# Aronszajn's intermediate Hamiltonians, which keep a few squares of a positive perturbation: one Si–C σ bond and one Si–N π bond of the molecule N=[Si]1COC1 with its Si–C5 bond stretched to 2.10 Å

The molecule C₂H₅NOSi (SMILES N=[Si]1COC1, with its heavy atoms numbered from the left), with its Si–C5 bond stretched from 1.93 to 2.10 Å. Bond lengths in Å: N–Si 1.61. We keep 4 electrons in 4 localized RHF/6-31G orbitals, and freeze the other 42. Filled in the mean field: 1 = σ(Si–C5), 2 = π(N–Si). Empty: 3 = σ*(Si–C5), 4 = π*(N–Si). The exchange integrals (pq|pq) listed below are rounded up, to keep the repulsion positive.

H = Σ h_pq E_pq + ½ Σ (pq|rs) (E_pq E_rs − δ_qr E_ps), where E_pq = a†_p↑ a_q↑ + a†_p↓ a_q↓. It is defined by these rounded integrals, in millihartree, with h_pq = h_qp and (pq|rs) = (qp|rs) = (rs|pq). Any others are zero.
h11 = −1536, h22 = −1300, h33 = −999, h44 = −1065, h13 = −26, h24 = −26
(11|11) = 529, (11|22) = 217, (11|33) = 449, (11|44) = 284, (22|22) = 480, (22|33) = 242, (22|44) = 381, (33|33) = 421, (33|44) = 291, (44|44) = 376
(12|12) = 5, (13|13) = 112, (14|14) = 20, (23|23) = 7, (24|24) = 112, (34|34) = 25
(11|13) = −54, (11|24) = −50, (22|13) = 43, (22|24) = 116, (33|13) = −46, (33|24) = −31, (44|13) = 51, (44|24) = 28
(12|14) = −9, (12|23) = 5, (12|34) = −10, (13|24) = −8, (14|23) = −9, (14|34) = 21, (23|34) = −9

Proved bounds are rounded outwards, and the gaps between them come from the printed numbers. Means, estimates and other approximate numbers below are rounded one at a time, so a list of them can miss its exact total in the last digit, and one that shows as zero may just be small.

Let E be the lowest energy of 4 electrons in a singlet. The plan is to write H = B + V, where B's spectrum is known and V is positive, and then to keep just enough of V. We use the whole space to decide what to keep. But the proof needs V's action on only a few states, so it also works when there are infinitely many, provided that B has only finitely many levels, and no continuum, below E. Write n1 = E_11, T12 = E_12 + E_21 and so on.

## A trial state

H is small enough to diagonalize numerically, so we use the ground state and its energy to choose a short trial state, allowing up to nine configurations and 30 determinants in all. For an upper bound, mix these configurations, where |2↑0↓⟩ means a†_1↑ a†_1↓ a†_2↑ a†_4↓ acting on the vacuum, and so on:
φ1 = |2200⟩
φ2 = |2002⟩
φ3 = |0220⟩
φ4 = |2↑0↓⟩ − |2↓0↑⟩
φ5 = |↑↑↓↓⟩ − 2|↑↓↑↓⟩ + |↑↓↓↑⟩ + |↓↑↑↓⟩ − 2|↓↑↓↑⟩ + |↓↓↑↑⟩
φ6 = |0022⟩
φ7 = |0202⟩
The determinant |2200⟩ has the energy −2·1536 − 2·1300 + 529 + 480 + 4·217 − 2·5 = −3805. By the Slater–Condon rules, the lower triangle of ⟨φi|H + 3805|φj⟩ is
φ1: 0
φ2: 112, 604
φ3: 112, 0, 1062
φ4: −2, −178, 0, 734
φ5: −54, 60, 60, 96, 6882
φ6: 0, 112, 112, 0, −54, 1588
φ7: 20, 5, 25, 18, 6, 7, 1231
Take ψ = 100 φ1 − 19 φ2 − 10 φ3 − 4 φ4 + φ5 + 2 φ6 − φ7. Then ⟨ψ|H + 3805|ψ⟩ = −356065 and ⟨ψ|ψ⟩ = 10510, so E ≤ −3805 − 356065/10510 ≤ −3838.8.

## Choosing the solvable part

Taking V to be the whole repulsion would leave a lowest energy of about −5680, which is far too low. So put only the repulsion of the density's fluctuation into V. That is ½ Σ (pq|rs) δE_pq δE_rs, with each δE measured from its mean in φ1, and an exact Cholesky factorization shows that it is a sum of squares. What it leaves of H is
−2886 − 377 n1 − 208 n2 + 100.5 n3 − 1.5 n4 − 11 T13 + 43 T24
Squaring a_p ± a_q and its adjoint bounds each ±T_pq by n_p + n_q, by 4 − n_p − n_q, and so by 2. Use the first if φ1 has fewer than two electrons in p and q, the second if it has more, and otherwise 2. Putting those squares into V too leaves
B = −2994 − 377 n1 − 208 n2 + 100.5 n3 − 1.5 n4

From here on, measure energies from −3805, so that the upper bound from ψ is −33.8. With the occupations written in a row, the lowest of B's 20 singlet levels are
−359 for 2200, −152.5 for 2101, −50.5 for 2110, 16.5 for 1201, 54 for 2002, 118.5 for 1210
Each square that we keep will have rank one, so adding it to B can lift only one level past a given energy. So a tight bound needs a square for each level of B below E. If no level lies between E and the energy of ψ, that is three squares.

## Keeping one square

Since V = H − B is positive, the Cauchy–Schwarz inequality gives V ≥ V|ψ⟩⟨ψ|V/⟨ψ|V|ψ⟩. More generally, for several states u,
V ≥ Σ V|u_j⟩ (S⁻¹)_jk ⟨u_k|V, with S_jk = ⟨u_j|V|u_k⟩,
because the difference is (1 − R)† V (1 − R), for R = Σ |u_j⟩ (S⁻¹)_jk ⟨u_k|V. Call B plus the right-hand side H′. It acts on each u just as H does, so it is best to start with a good trial state.
For the normalized ψ, V has a mean of about 300, and Vψ has a length of about 327, with 95% of its weight on 2200 and 4.1% on 0220, leaving out any smaller parts.

The lowest levels of H′ are now about −152.7, −50.5 and −34.3. In its lowest state, the part of V that has been left out has a mean of about 519.3.

## The second square

Let w be the lowest state of H′, normalized, and V′ the part of V that is left out. Adding a state χ to the u raises the energy of w by ⟨χ|V′|w⟩²/⟨χ|V′|χ⟩, but the lowest level can't rise past the present second one. For each new square, we evaluate that formula for every configuration of up to six determinants that the u don't already span. The leading candidates are those in the top three, either by that formula or by their weight in w. Here are the leading candidates out of 20 configurations, with computed values.

|2200⟩: weight 0.003 in w, raises its energy by 1.6, new lowest level −152.2
|2↑0↓⟩ − |2↓0↑⟩: weight 0.997 in w, raises its energy by 519.3, new lowest level −50.5
|2002⟩: weight 0.000 in w, raises its energy by 27.0, new lowest level −145.6
|0220⟩: weight 0.000 in w, raises its energy by 0.0, new lowest level −152.7
|0↑2↓⟩ − |0↓2↑⟩: weight 0.000 in w, raises its energy by 21.5, new lowest level −139.6

Take χ1 = |2↑0↓⟩ − |2↓0↑⟩. For the normalized χ1, V has a mean of about 520, and Vχ1 has a length of about 547, with 90% of its weight on 2101, 5.3% on 2002 and 4.2% on 0121, leaving out any smaller parts.

The lowest levels of H′ are now about −50.5, −34.3 and 16.5. In its lowest state, the part of V that has been left out has a mean of about 477.5.

## The third square

|2200⟩: weight 0.000 in w, raises its energy by 0.0, new lowest level −50.5
|2↑↓0⟩ − |2↓↑0⟩: weight 1.000 in w, raises its energy by 477.5, new lowest level −34.3
|2020⟩: weight 0.000 in w, raises its energy by 0.0, new lowest level −50.5
|20↑↓⟩ − |20↓↑⟩: weight 0.000 in w, raises its energy by 35.6, new lowest level −42.6
|↑↓20⟩ − |↓↑20⟩: weight 0.000 in w, raises its energy by 19.2, new lowest level −41.1

Take χ2 = |2↑↓0⟩ − |2↓↑0⟩. For the normalized χ2, V has a mean of about 478, and Vχ2 has a length of about 512, with 87% of its weight on 2110, 9.4% on 2011 and 3.3% on 1120, leaving out any smaller parts.

The lowest levels of H′ are now about −34.3, 16.5 and 40.0. In its lowest state, the part of V that has been left out has a mean of about 0.5.
The lowest level is now within about 12% of the upper bound, which is our rule for stopping.

## Proving the bound

Completing squares in two different orders shows that the number of levels of H′ below L is the number of levels of B below L, less the number of negative eigenvalues of the Weinstein–Aronszajn matrix
W_jk = S_jk + ⟨u_j|V (B − L)⁻¹ V|u_k⟩.
Take L = −34.3, which has three levels of B below it. With the states as written, and not normalized, the lower triangle of W is about
ψ: −300
χ1: −623, −3134
χ2: 0, 0, −26890
Gaussian elimination in exact arithmetic, on the unrounded matrix, gives pivots of about −300, −1840 and −26890, of which three are negative. So H′ has no level below L, and E ≥ −3805 − 34.3 = −3839.3.

## Result

So −3839.3 ≤ E ≤ −3838.8 is proved for this Hamiltonian. The window is 0.5 millihartree wide, against the 33.8 by which the upper bound lies below the mean-field determinant. Diagonalizing in floating point gives E ≈ −3839.1, which isn't part of the proof.

# The same method for one Si–C σ bond and one Si–N π bond of the molecule N=[Si]1COC1 with its Si–C5 bond stretched to 2.30 Å

The molecule C₂H₅NOSi (SMILES N=[Si]1COC1, with its heavy atoms numbered from the left), with its Si–C5 bond stretched from 1.93 to 2.30 Å. Bond lengths in Å: N–Si 1.61. We keep 4 electrons in 4 localized RHF/6-31G orbitals, and freeze the other 42. Filled in the mean field: 1 = σ(Si–C5), 2 = π(N–Si). Empty: 3 = σ*(Si–C5), 4 = π*(N–Si). The exchange integrals (pq|pq) listed below are rounded up, to keep the repulsion positive.

H = Σ h_pq E_pq + ½ Σ (pq|rs) (E_pq E_rs − δ_qr E_ps), where E_pq = a†_p↑ a_q↑ + a†_p↓ a_q↓. It is defined by these rounded integrals, in units of 10 millihartree, with h_pq = h_qp and (pq|rs) = (qp|rs) = (rs|pq). Any others are zero.
h11 = −141, h22 = −129, h33 = −98, h44 = −105, h13 = −5, h24 = −3
(11|11) = 48, (11|22) = 21, (11|33) = 42, (11|44) = 28, (22|22) = 48, (22|33) = 23, (22|44) = 38, (33|33) = 40, (33|44) = 28, (44|44) = 38
(12|12) = 1, (13|13) = 11, (14|14) = 3, (23|23) = 1, (24|24) = 12, (34|34) = 3
(11|13) = −4, (11|24) = −5, (22|13) = 4, (22|24) = 12, (33|13) = −4, (33|24) = −3, (44|13) = 6, (44|24) = 3
(12|14) = −1, (12|34) = −1, (13|24) = −1, (14|23) = −1, (14|34) = 2, (23|34) = −1

Let E be the lowest energy of 4 electrons in a singlet.

## A trial state

H is small enough to diagonalize numerically, so we use the ground state and its energy to choose a short trial state, allowing up to nine configurations and 30 determinants in all. For an upper bound, mix these configurations, where |2↑0↓⟩ means a†_1↑ a†_1↓ a†_2↑ a†_4↓ acting on the vacuum, and so on:
φ1 = |2200⟩
φ2 = |2002⟩
φ3 = |0220⟩
φ4 = |2↑0↓⟩ − |2↓0↑⟩
φ5 = |↑↑↓↓⟩ − 2|↑↓↑↓⟩ + |↑↓↓↑⟩ + |↓↑↑↓⟩ − 2|↓↑↓↑⟩ + |↓↓↑↑⟩
φ6 = |0022⟩
φ7 = |0202⟩
φ8 = |↑2↓0⟩ − |↓2↑0⟩
φ9 = |0↑2↓⟩ − |0↓2↑⟩
The determinant |2200⟩ has the energy −2·141 − 2·129 + 48 + 48 + 4·21 − 2·1 = −362. By the Slater–Condon rules, the lower triangle of ⟨φi|H + 362|φj⟩ is
φ1: 0
φ2: 12, 62
φ3: 11, 0, 86
φ4: 0, −18, 0, 76
φ5: −6, 6, 6, 12, 600
φ6: 0, 11, 12, 0, −6, 140
φ7: 3, 1, 3, 2, 0, 1, 108
φ8: −2, 0, −2, −2, 0, 0, 4, 104
φ9: 0, 0, 8, 22, −12, −10, 2, −2, 240
Take ψ = 200 φ1 − 40 φ2 − 25 φ3 − 9 φ4 + 3 φ5 + 5 φ6 − 4 φ7 + 3 φ8 + 2 φ9. Then ⟨ψ|H + 362|ψ⟩ = −168954 and ⟨ψ|ψ⟩ = 42562, so E ≤ −362 − 168954/42562 ≤ −365.96.

## Choosing the solvable part

Taking V to be the whole repulsion would leave a lowest energy of about −542, which is far too low. So put only the repulsion of the density's fluctuation into V. That is ½ Σ (pq|rs) δE_pq δE_rs, with each δE measured from its mean in φ1, and an exact Cholesky factorization shows that it is a sum of squares. What it leaves of H is
−276 − 34.5 n1 − 22 n2 + 4.5 n3 − n4 − 2 T13 + 4.5 T24
Squaring a_p ± a_q and its adjoint bounds each ±T_pq by n_p + n_q, by 4 − n_p − n_q, and so by 2. Use the first if φ1 has fewer than two electrons in p and q, the second if it has more, and otherwise 2. Putting those squares into V too leaves
B = −289 − 34.5 n1 − 22 n2 + 4.5 n3 − n4

From here on, measure energies from −362, so that the upper bound from ψ is −3.96. With the occupations written in a row, the lowest of B's 20 singlet levels are
−40 for 2200, −19 for 2101, −13.5 for 2110, −6.5 for 1201, −1 for 1210, 2 for 2002, 7.5 for 2011
Each square that we keep will have rank one, so adding it to B can lift only one level past a given energy. So a tight bound needs a square for each level of B below E. If no level lies between E and the energy of ψ, that is four squares.

## Keeping one square

For the normalized ψ, V has a mean of about 32.9, and Vψ has a length of about 35.5, with 97% of its weight on 2200 and 2.2% on 0220, leaving out any smaller parts.

The lowest levels of H′ are now about −19.03, −13.50 and −6.50. In its lowest state, the part of V that has been left out has a mean of about 56.96.

## The second square

Here are the leading candidates out of 20 configurations, with computed values.

|2200⟩: weight 0.003 in w, raises its energy by 0.34, new lowest level −18.92
|2↑0↓⟩ − |2↓0↑⟩: weight 0.997 in w, raises its energy by 56.95, new lowest level −13.50
|2002⟩: weight 0.000 in w, raises its energy by 2.47, new lowest level −18.41
|0220⟩: weight 0.000 in w, raises its energy by 0.00, new lowest level −19.03
|0↑2↓⟩ − |0↓2↑⟩: weight 0.000 in w, raises its energy by 1.99, new lowest level −17.93

Take χ1 = |2↑0↓⟩ − |2↓0↑⟩. For the normalized χ1, V has a mean of about 57.0, and Vχ1 has a length of about 59.5, with 92% of its weight on 2101, 4.6% on 2002 and 3.4% on 0121, leaving out any smaller parts.

The lowest levels of H′ are now about −13.50, −6.50 and −4.00. In its lowest state, the part of V that has been left out has a mean of about 52.50.

## The third square

|2200⟩: weight 0.000 in w, raises its energy by 0.00, new lowest level −13.50
|2↑↓0⟩ − |2↓↑0⟩: weight 1.000 in w, raises its energy by 52.50, new lowest level −6.50
|2020⟩: weight 0.000 in w, raises its energy by 0.00, new lowest level −13.50
|20↑↓⟩ − |20↓↑⟩: weight 0.000 in w, raises its energy by 3.44, new lowest level −12.77
|↑↓20⟩ − |↓↑20⟩: weight 0.000 in w, raises its energy by 1.60, new lowest level −12.83

Take χ2 = |2↑↓0⟩ − |2↓↑0⟩. For the normalized χ2, V has a mean of about 52.5, and Vχ2 has a length of about 55.8, with 89% of its weight on 2110, 8.2% on 2011 and 2.6% on 1120, leaving out any smaller parts.

The lowest levels of H′ are now about −6.50, −4.00 and −1.01. In its lowest state, the part of V that has been left out has a mean of about 48.44.

## The fourth square

|20↑↓⟩ − |20↓↑⟩: weight 0.000 in w, raises its energy by 0.00, new lowest level −6.50
|↑20↓⟩ − |↓20↑⟩: weight 0.999 in w, raises its energy by 48.44, new lowest level −4.00
|↑↓20⟩ − |↓↑20⟩: weight 0.000 in w, raises its energy by 0.03, new lowest level −6.49
|↑↓02⟩ − |↓↑02⟩: weight 0.000 in w, raises its energy by 1.84, new lowest level −5.93
|02↑↓⟩ − |02↓↑⟩: weight 0.000 in w, raises its energy by 2.15, new lowest level −5.65

Take χ3 = |↑20↓⟩ − |↓20↑⟩. For the normalized χ3, V has a mean of about 48.5, and Vχ3 has a length of about 50.6, with 92% of its weight on 1201, 4.7% on 0211 and 3.2% on 1102, leaving out any smaller parts.

The lowest levels of H′ are now about −4.00, −1.01 and 0.72. In its lowest state, the part of V that has been left out has a mean of about 0.13.
The lowest level is now within about 12% of the upper bound, which is our rule for stopping.

## Proving the bound

Take L = −4.01, which has four levels of B below it. With the states as written, and not normalized, the lower triangle of W is about
ψ: −266
χ1: −79.9, −260
χ2: 0, 0, −426
χ3: 0, 0, 51.0, −1777
Gaussian elimination in exact arithmetic, on the unrounded matrix, gives pivots of about −266, −236, −426 and −1771, of which four are negative. So H′ has no level below L, and E ≥ −362 − 4.01 = −366.01.

## Result

So −366.01 ≤ E ≤ −365.96 is proved for this Hamiltonian. The window is 0.05 wide (about 0.50 millihartree), against the 3.96 by which the upper bound lies below the mean-field determinant. Diagonalizing in floating point gives E ≈ −365.98, which isn't part of the proof.

# The same method for one Si–C σ bond and one Si–N π bond of the molecule N=[Si]1COC1 with its Si–C5 bond stretched to 2.50 Å

The molecule C₂H₅NOSi (SMILES N=[Si]1COC1, with its heavy atoms numbered from the left), with its Si–C5 bond stretched from 1.93 to 2.50 Å. Bond lengths in Å: N–Si 1.61. We keep 4 electrons in 4 localized RHF/6-31G orbitals, and freeze the other 42. Filled in the mean field: 1 = σ(Si–C5), 2 = π(N–Si). Empty: 3 = σ*(Si–C5), 4 = π*(N–Si). The exchange integrals (pq|pq) listed below are rounded up, to keep the repulsion positive.

H = Σ h_pq E_pq + ½ Σ (pq|rs) (E_pq E_rs − δ_qr E_ps), where E_pq = a†_p↑ a_q↑ + a†_p↓ a_q↓. It is defined by these rounded integrals, in millihartree, with h_pq = h_qp and (pq|rs) = (qp|rs) = (rs|pq). Any others are zero.
h11 = −1329, h22 = −1290, h33 = −929, h44 = −1045, h12 = −1, h13 = −81, h14 = 1, h23 = −1, h24 = −35, h34 = −3
(11|11) = 427, (11|22) = 215, (11|33) = 380, (11|44) = 280, (22|22) = 482, (22|33) = 218, (22|44) = 379, (33|33) = 390, (33|44) = 262, (44|44) = 375
(12|12) = 8, (13|13) = 101, (14|14) = 30, (23|23) = 6, (24|24) = 112, (34|34) = 19
(11|12) = 1, (11|13) = −2, (11|14) = −1, (11|24) = −49, (11|34) = −1, (22|13) = 44, (22|24) = 117, (33|12) = 1, (33|13) = −42, (33|14) = −1, (33|24) = −27, (33|34) = −1, (44|12) = 1, (44|13) = 60, (44|14) = −1, (44|24) = 27, (44|34) = −1
(12|14) = −15, (12|23) = 5, (12|34) = −12, (13|24) = −14, (13|34) = 1, (14|23) = −10, (14|34) = 23, (23|34) = −7

Let E be the lowest energy of 4 electrons in a singlet.

## A trial state

H is small enough to diagonalize numerically, so we use the ground state and its energy to choose a short trial state, allowing up to nine configurations and 30 determinants in all. For an upper bound, mix these configurations, where |2↑0↓⟩ means a†_1↑ a†_1↓ a†_2↑ a†_4↓ acting on the vacuum, and so on:
φ1 = |2200⟩
φ2 = |2002⟩
φ3 = |0220⟩
φ4 = |↑↓↑↓⟩ − |↑↓↓↑⟩ − |↓↑↑↓⟩ + |↓↑↓↑⟩
φ5 = |2↑0↓⟩ − |2↓0↑⟩
φ6 = |0022⟩
φ7 = |0202⟩
φ8 = |0↑2↓⟩ − |0↓2↑⟩
The determinant |2200⟩ has the energy −2·1329 − 2·1290 + 427 + 482 + 4·215 − 2·8 = −3485. By the Slater–Condon rules, the lower triangle of ⟨φi|H + 3485|φj⟩ is
φ1: 0
φ2: 112, 599
φ3: 101, 0, 779
φ4: 48, −20, −20, 2114
φ5: −2, −182, 0, −68, 724
φ6: 0, 101, 112, 48, 0, 1312
φ7: 30, 8, 19, −28, 30, 6, 964
φ8: 0, 0, 70, 120, 202, −110, 14, 2216
Take ψ = 200 φ1 − 39 φ2 − 26 φ3 − 5 φ4 − 9 φ5 + 5 φ6 − 5 φ7 + 2 φ8. Then ⟨ψ|H + 3485|ψ⟩ = −1559625 and ⟨ψ|ψ⟩ = 42517, so E ≤ −3485 − 1559625/42517 ≤ −3521.6.

## Choosing the solvable part

Taking V to be the whole repulsion would leave a lowest energy of about −5279, which is far too low. So put only the repulsion of the density's fluctuation into V. That is ½ Σ (pq|rs) δE_pq δE_rs, with each δE measured from its mean in φ1, and an exact Cholesky factorization shows that it is a sum of squares. What it leaves of H is
−2678 − 328 n1 − 200 n2 + 9 n3 + 5 n4 + 0.5 T12 + 11 T13 − 0.5 T14 − T23 + 40 T24 − 4 T34
Squaring a_p ± a_q and its adjoint bounds each ±T_pq by n_p + n_q, by 4 − n_p − n_q, and so by 2. Use the first if φ1 has fewer than two electrons in p and q, the second if it has more, and otherwise 2. Putting those squares into V too leaves
B = −2785 − 327.5 n1 − 199.5 n2 + 5 n3 + n4

From here on, measure energies from −3485, so that the upper bound from ψ is −36.6. With the occupations written in a row, the lowest of B's 20 singlet levels are
−354 for 2200, −153.5 for 2101, −149.5 for 2110, −25.5 for 1201, −21.5 for 1210, 47 for 2002
Each square that we keep will have rank one, so adding it to B can lift only one level past a given energy. So a tight bound needs a square for each level of B below E. If no level lies between E and the energy of ψ, that is three squares.

## Keeping one square

For the normalized ψ, V has a mean of about 289, and Vψ has a length of about 312, with 97% of its weight on 2200 and 1.8% on 0220, leaving out any smaller parts.

The lowest levels of H′ are now about −153.8, −149.5 and −40.6. In its lowest state, the part of V that has been left out has a mean of about 515.1.

## The second square

Here are the leading candidates out of 20 configurations, with computed values.

|2200⟩: weight 0.004 in w, raises its energy by 1.8, new lowest level −153.2
|2↑↓0⟩ − |2↓↑0⟩: weight 0.000 in w, raises its energy by 0.0, new lowest level −153.8
|2↑0↓⟩ − |2↓0↑⟩: weight 0.996 in w, raises its energy by 515.0, new lowest level −149.5
|2002⟩: weight 0.000 in w, raises its energy by 27.8, new lowest level −149.5
|0↑2↓⟩ − |0↓2↑⟩: weight 0.000 in w, raises its energy by 17.2, new lowest level −149.5

Take χ1 = |2↑0↓⟩ − |2↓0↑⟩. For the normalized χ1, V has a mean of about 516, and Vχ1 has a length of about 542, with 90% of its weight on 2101, 5.6% on 2002 and 3.5% on 0121, leaving out any smaller parts.

The lowest levels of H′ are now about −149.5, −40.6 and −25.5. In its lowest state, the part of V that has been left out has a mean of about 489.4.

## The third square

|2200⟩: weight 0.000 in w, raises its energy by 0.0, new lowest level −149.5
|2↑↓0⟩ − |2↓↑0⟩: weight 1.000 in w, raises its energy by 489.4, new lowest level −40.6
|20↑↓⟩ − |20↓↑⟩: weight 0.000 in w, raises its energy by 33.1, new lowest level −142.4
|↑↓20⟩ − |↓↑20⟩: weight 0.000 in w, raises its energy by 15.7, new lowest level −143.7
|0220⟩: weight 0.000 in w, raises its energy by 0.0, new lowest level −149.5

Take χ2 = |2↑↓0⟩ − |2↓↑0⟩. For the normalized χ2, V has a mean of about 490, and Vχ2 has a length of about 522, with 88% of its weight on 2110, 8.5% on 2011 and 3.0% on 1120, leaving out any smaller parts.

The lowest levels of H′ are now about −40.6, −25.6 and −18.0. In its lowest state, the part of V that has been left out has a mean of about 73.7.
The lowest level is now within about 12% of the upper bound, which is our rule for stopping.

## Proving the bound

Take L = −40.7, which has three levels of B below it. With the states as written, and not normalized, the lower triangle of W is about
ψ: −4864
χ1: −1582, −3228
χ2: 616, 85.9, −2830
Gaussian elimination in exact arithmetic, on the unrounded matrix, gives pivots of about −4864, −2713 and −2747, of which three are negative. So H′ has no level below L, and E ≥ −3485 − 40.7 = −3525.7.

## Result

So −3525.7 ≤ E ≤ −3521.6 is proved for this Hamiltonian. The window is 4.1 millihartree wide, against the 36.6 by which the upper bound lies below the mean-field determinant. Diagonalizing in floating point gives E ≈ −3522.0, which isn't part of the proof.